Free energy of the Blume–Emery–Griffiths model on the Cairo pentagonal lattice

The infinite Cairo pentagonal lattice has sites A to F in each cell (x,y). The bonds are A–B, A–C, A–E(0,−1), B–C(1,0), B–D, B–F(0,−1), C–E, D–E, D–F, E–F(−1,0) and their translates, where a bare letter means cell 0. Each site has a spin σ = +1, 0 or −1. The Boltzmann weight has a factor 3^(σᵢσⱼ) · (1/2)^(σᵢ²σⱼ²) for each bond and (1/3)^(σᵢ²) for each site. Z sums these weights on a box of N sites with free boundaries. Bound p = lim (ln Z)/N, which is −βf per site.

Bounds are rounded outwards (lower ones down, upper ones up). Gaps and percentages come from the printed numbers.

Give the states +, 0, − independent probabilities (1/7, 5/7, 1/7) on A, C, D and F; (1/9, 7/9, 1/9) on B and E. By Gibbs–Bogoliubov, p is at least any state's entropy plus its mean log weight, here 0.75879 + 0.11187 ln(1/2) + (50/189) ln(1/3), so p ≥ 0.3906.

Order the sites by y, then x, then letter, and write the weight as a product of one factor W per site, which depends on that site and on a few earlier ones, its shield. Summing over the last site turns its W into a number R(shield), and so on backwards, so each site multiplies Z by between min R and max R. Moving a positive factor from some sites in one W to their translates in another leaves p unchanged, and can make R more even. Each site is numbered 0, and its shield 1, 2, … is the first k of its list, but always includes those before the semicolon, with which it interacts.
A: E(0,−1); F(0,−1), B(−1,0), F(−1,0), E(1,−1), F(1,−1)
B: A, F(0,−1); F(−1,0), E(1,−1), F(1,−1), B(−1,0)
C: A, B(−1,0); F(−1,0), B, E(−1,0), F(1,−1)
D: B; F(−1,0), C, F(1,−1), E(1,−1), E(−1,0)
E: D, C, F(−1,0); E(−1,0), B, F(1,−1)
F: D; E, B, F(1,−1), E(1,−1), F(−1,0)
Shield states are listed up to reversing all spins.

With nothing moved, only the sites that interact with site 0 matter.
A: W = 3^(−σ₀² + σ₀σ₁) · (1/2)^(σ₀²σ₁²), so R(+) = 1/2 + 1 + 1/18 = 14/9, R(0) = 2×1/3 + 1 = 5/3.
B: W = 3^(−σ₀² + σ₀σ₁ + σ₀σ₂) · (1/2)^(σ₀²σ₁² + σ₀²σ₂²), so R(++) = 3/4 + 1 + 1/108 = 95/54, R(+0) = R(0+) = 1/2 + 1 + 1/18 = 14/9, R(+−) = 2×1/12 + 1 = 7/6, R(00) = 2×1/3 + 1 = 5/3.
C: W = 3^(−σ₀² + σ₀σ₁ + σ₀σ₂) · (1/2)^(σ₀²σ₁² + σ₀²σ₂²), so R(++) = 3/4 + 1 + 1/108 = 95/54, R(+0) = R(0+) = 1/2 + 1 + 1/18 = 14/9, R(+−) = 2×1/12 + 1 = 7/6, R(00) = 2×1/3 + 1 = 5/3.
D: W = 3^(−σ₀² + σ₀σ₁) · (1/2)^(σ₀²σ₁²), so R(+) = 1/2 + 1 + 1/18 = 14/9, R(0) = 2×1/3 + 1 = 5/3.
E: W = 3^(−σ₀² + σ₀σ₁ + σ₀σ₂ + σ₀σ₃) · (1/2)^(σ₀²σ₁² + σ₀²σ₂² + σ₀²σ₃²), so R(+++) = 9/8 + 1 + 1/648 = 689/324, R(++0) = R(+0+) = R(0++) = 3/4 + 1 + 1/108 = 95/54, R(++−) = R(+−+) = R(+−−) = 1/8 + 1 + 1/72 = 41/36, R(+00) = R(0+0) = R(00+) = 1/2 + 1 + 1/18 = 14/9, R(+0−) = R(+−0) = R(0+−) = 2×1/12 + 1 = 7/6, R(000) = 2×1/3 + 1 = 5/3.
F: W = 3^(−σ₀² + σ₀σ₁) · (1/2)^(σ₀²σ₁²), so R(+) = 1/2 + 1 + 1/18 = 14/9, R(0) = 2×1/3 + 1 = 5/3.
Hence 14/9 × 7/6 × 7/6 × 14/9 × 41/36 × 14/9 ≤ e^(6p) ≤ 5/3 × 95/54 × 95/54 × 5/3 × 689/324 × 5/3, and 0.293 ≤ p ≤ 0.570.

At k = 1, move factors from 1 of A to 0 of E; 2 of C to 0 of B and 1 of D to 0 of B.
A: W = 3^(−σ₀² + σ₀σ₁) · (1/2)^(σ₀²σ₁²) · (10/9)^(σ₁²), so R(+) = 5/9 + 10/9 + 5/81 = 140/81, R(0) = 2×1/3 + 1 = 5/3.
B: W = 3^(−σ₀² + σ₀σ₁ + σ₀σ₂) · (1/2)^(σ₀²σ₁² + σ₀²σ₂²) · (3/4)^(σ₀²) · (9/10)^(σ₀²), so R(++) = 81/160 + 1 + 1/160 = 121/80, R(+0) = R(0+) = 27/80 + 1 + 3/80 = 11/8, R(+−) = 2×9/160 + 1 = 89/80, R(00) = 2×9/40 + 1 = 29/20.
C: W = 3^(−σ₀² + σ₀σ₁ + σ₀σ₂) · (1/2)^(σ₀²σ₁² + σ₀²σ₂²) · (4/3)^(σ₂²), so R(++) = 1 + 4/3 + 1/81 = 190/81, R(+0) = R(+−) = 1/2 + 1 + 1/18 = 14/9, R(0+) = 2/3 + 4/3 + 2/27 = 56/27, R(00) = 2×1/3 + 1 = 5/3.
D: W = 3^(−σ₀² + σ₀σ₁) · (1/2)^(σ₀²σ₁²) · (10/9)^(σ₁²), so R(+) = 5/9 + 10/9 + 5/81 = 140/81, R(0) = 2×1/3 + 1 = 5/3.
E: W = 3^(−σ₀² + σ₀σ₁ + σ₀σ₂ + σ₀σ₃) · (1/2)^(σ₀²σ₁² + σ₀²σ₂² + σ₀²σ₃²) · (9/10)^(σ₀²), so R(+++) = 81/80 + 1 + 1/720 = 145/72, R(++0) = R(+0+) = R(0++) = 27/40 + 1 + 1/120 = 101/60, R(++−) = R(+−+) = R(+−−) = 9/80 + 1 + 1/80 = 9/8, R(+00) = R(0+0) = R(00+) = 9/20 + 1 + 1/20 = 3/2, R(+0−) = R(+−0) = R(0+−) = 2×3/40 + 1 = 23/20, R(000) = 2×3/10 + 1 = 8/5.
F: W = 3^(−σ₀² + σ₀σ₁) · (1/2)^(σ₀²σ₁²), so R(+) = 1/2 + 1 + 1/18 = 14/9, R(0) = 2×1/3 + 1 = 5/3.
Hence 5/3 × 89/80 × 14/9 × 5/3 × 9/8 × 14/9 ≤ e^(6p) ≤ 140/81 × 121/80 × 190/81 × 140/81 × 145/72 × 5/3, and 0.354 ≤ p ≤ 0.596.

Next, arbitrary moved factors are optimized for each side separately, the lower one by a local search. The upper bound is then the Markov entropy decomposition, which replaces the entropy per site by that of a site given its shield. Gaps are relative to Δ = p + 0.1472, the gain over uniformly random states, which is 0.618 at the midpoint of the best bounds.
k | shield states | p ≥ | p ≤ | gap/Δ | time
1 | 30 | 0.432 | 0.520 | 14% | 0.2 s
2 | 39 | 0.445 | 0.498 | 8.6% | 0.2 s
3 | 84 | 0.461 | 0.480 | 3.1% | 0.3 s
4 | 246 | 0.4677 | 0.4734 | 0.92% | 0.4 s
5 | 732 | 0.4696 | 0.4717 | 0.34% | 0.9 s
6 | 2,190 | 0.47047 | 0.47084 | 0.060% | 11 s

The Bethe approximation, 0.46985, lies 0.10% of Δ below the best lower bound. At k = 4, the upper bound is 0.570 with nothing moved, 0.5196 with one-site factors, 0.4748 with pairs and 0.4734 with triples, as with all factors.

The local distribution that attains the k = 6 upper bound has, uncertified, ⟨σᵢσⱼ⟩ = 0.095, ⟨σᵢ²σⱼ²⟩ = 0.117 and ⟨σᵢ²⟩ = 0.354, against 0, 0.067 and 0.265 in the product state. With the weight (1/3)^(σᵢ²) changed to w^(σᵢ²), w = 20/63 gives p ≤ 0.45380 and w = 7/20 gives p ≤ 0.48838. As p is convex in ln w, with slope ⟨σᵢ²⟩, chords to p ≥ 0.47047 prove 0.341 ≤ ⟨σᵢ²⟩ ≤ 0.368, averaged over sites.